Three-spin clusters in a Heisenberg magnet on an open chain of eight sites

Site i has spin sᵢ and spin vector Sᵢ (ħ = 1). Enclose the lowest eigenvalue E₀ of
  (a) H = S₁·S₂ + 2S₂·S₃ + S₃·S₄ + S₄·S₅ + 3S₅·S₆ + S₆·S₇ + 2S₇·S₈, with all spins 1/2
  (b) H = 2S₁·S₂ + S₂·S₃ + 3S₃·S₄ + 2S₄·S₅ + 3S₅·S₆ + S₆·S₇ + 2S₇·S₈, with all spins 1/2
  (c) H = 4S₁·S₂ − S₂·S₃ − S₃·S₄ + 3S₄·S₅ − S₅·S₆ − S₆·S₇ + 4S₇·S₈, with all spins 1/2

Bounds are rounded outwards (lower ones down, upper ones up). Percentages come from the rounded numbers as printed.

(a) Giving each term its own lowest eigenvalue, E₀ ≥ −33/4. On the doublets of three spins ½, the swaps 2Sᵢ·Sⱼ + ½ act as reflections in mirrors 60° apart. So a cluster with couplings u, v, w has the levels −(u + v + w)/4 ± R/2, with R² = u² + v² + w² − uv − uw − vw, and a quartet at (u + v + w)/4. Split H into these parts:
  S₁·S₂ + S₂·S₃ has R² = 1 + 1 − 1 = 1, minimum −1
  S₂·S₃ + S₃·S₄ has R² = 1, minimum −1
  S₄·S₅ + (7/3)S₅·S₆ has R² = 1 + 49/9 − 7/3 = 37/9, minimum −5/6 − √37/6
  (2/3)S₅·S₆ + (1/3)S₆·S₇ has R² = 4/9 + 1/9 − 2/9 = 1/3, minimum −1/4 − √3/6
  (2/3)S₆·S₇ + 2S₇·S₈ has R² = 4/9 + 4 − 4/3 = 28/9, minimum −2/3 − √7/3
The shared terms add up: 1 + 1 = 2 for S₂·S₃; 7/3 + 2/3 = 3 for S₅·S₆; 1/3 + 2/3 = 1 for S₆·S₇. So E₀ ≥ −15/4 − √3/6 − √7/3 − √37/6 ≥ −5.9344.

For an upper bound, take the state with
  S₁ + S₃ (spin 1) and S₂ + S₄ (spin 1) coupled to spin 0, with scalar product −2
  the singlets S₅·S₆ = S₇·S₈ = −3/4
In a group of sites at its largest spin p, Sᵢ acts as sᵢ/p times the group's spin, and an inner bond gives sᵢsⱼ. A bond between separate factors of the state gives ⟨Sᵢᶻ⟩⟨Sⱼᶻ⟩. This gives ⟨H⟩ = −1/2 + 2·(−1/2) − 1/2 + 3·(−3/4) + 2·(−3/4) = −23/4 = −5.75.

Hence −5.9344 ≤ E₀ ≤ −5.75, a gap of 3.2% of the trial energy's depth below the spectrum's mean (at 0). Numerically (uncertified) E₀ ≈ −5.8530, so the upper bound has 56% of the slack.

(b) Term by term, E₀ ≥ −21/2. Split H into these parts:
  2S₁·S₂ + (2/3)S₂·S₃ has R² = 4 + 4/9 − 4/3 = 28/9, minimum −2/3 − √7/3
  (1/3)S₂·S₃ + S₃·S₄ has R² = 1/9 + 1 − 1/3 = 7/9, minimum −1/3 − √7/6
  2S₃·S₄ + (5/6)S₄·S₅ has R² = 4 + 25/36 − 5/3 = 109/36, minimum −17/24 − √109/12
  (7/6)S₄·S₅ + (7/3)S₅·S₆ has R² = 49/36 + 49/9 − 49/18 = 49/12, minimum −7/8 − 7√3/12
  (2/3)S₅·S₆ + (1/3)S₆·S₇ has R² = 1/3, minimum −1/4 − √3/6
  (2/3)S₆·S₇ + 2S₇·S₈ has R² = 28/9, minimum −2/3 − √7/3
Here 2/3 + 1/3 = 1 for S₂·S₃; 1 + 2 = 3 for S₃·S₄; 5/6 + 7/6 = 2 for S₄·S₅; 7/3 + 2/3 = 3 for S₅·S₆; 1/3 + 2/3 = 1 for S₆·S₇. So E₀ ≥ −7.8739.

For an upper bound, take 4a − b, where a = (1,2)(3,4)(5,6)(7,8), b = (1,2)(3,6)(4,5)(7,8) are products of singlets (↑↓ − ↓↑)/√2. Between two of them, Sᵢ·Sⱼ is −3/4 or 3/4 times the overlap if their bonds link i to j in an odd or even number of steps, and otherwise 0. So
  ⟨a|H|a⟩ = (3/4)(−2 − 3 − 3 − 2) = −15/2
  ⟨a|b⟩ = −1/2, ⟨a|H|b⟩ = (−3/8)(−2 − 3 − 2 − 3 − 2) = 9/2
  ⟨b|H|b⟩ = (3/4)(−2 − 2 − 2) = −9/2
and ⟨H⟩ = [16·(−15/2) − 8·(9/2) − 9/2]/[16 − 8·(−1/2) + 1] = −107/14 ≤ −7.6428.

Hence −7.8739 ≤ E₀ ≤ −7.6428, a gap of 3.0% of the trial energy's depth below the spectrum's mean (at 0). Numerically E₀ ≈ −7.7323, so the lower bound has 61% of the slack.

(c) Term by term, E₀ ≥ −37/4. Split H into these parts:
  4S₁·S₂ − S₂·S₃ has R² = 16 + 1 + 4 = 21, minimum −3/4 − √21/2
  −S₃·S₄ + (3/2)S₄·S₅ has R² = 1 + 9/4 + 3/2 = 19/4, minimum −1/8 − √19/4
  (3/2)S₄·S₅ − S₅·S₆ has R² = 9/4 + 1 + 3/2 = 19/4, minimum −1/8 − √19/4
  −S₆·S₇ + 4S₇·S₈ has R² = 1 + 16 + 4 = 21, minimum −3/4 − √21/2
Here 3/2 + 3/2 = 3 for S₄·S₅. So E₀ ≥ −7/4 − √19/2 − √21 ≥ −8.5121.

For an upper bound, take a + 4b, where a = (1,2)(3,5)(4,6)(7,8), b = (1,2)(3,6)(4,5)(7,8). So
  ⟨a|H|a⟩ = (3/4)(−4 − 4) = −6
  ⟨a|b⟩ = 1/2, ⟨a|H|b⟩ = (3/8)(−4 − 1 − 3 − 1 − 4) = −39/8
  ⟨b|H|b⟩ = (3/4)(−4 − 3 − 4) = −33/4
and ⟨H⟩ = [−6 + 8·(−39/8) + 16·(−33/4)]/[1 + 8·(1/2) + 16] = −59/7 ≤ −8.4285.

Hence −8.5121 ≤ E₀ ≤ −8.4285, a gap of 0.99% of the trial energy's depth below the spectrum's mean (at 0). Numerically E₀ ≈ −8.5093, so the upper bound has 97% of the slack.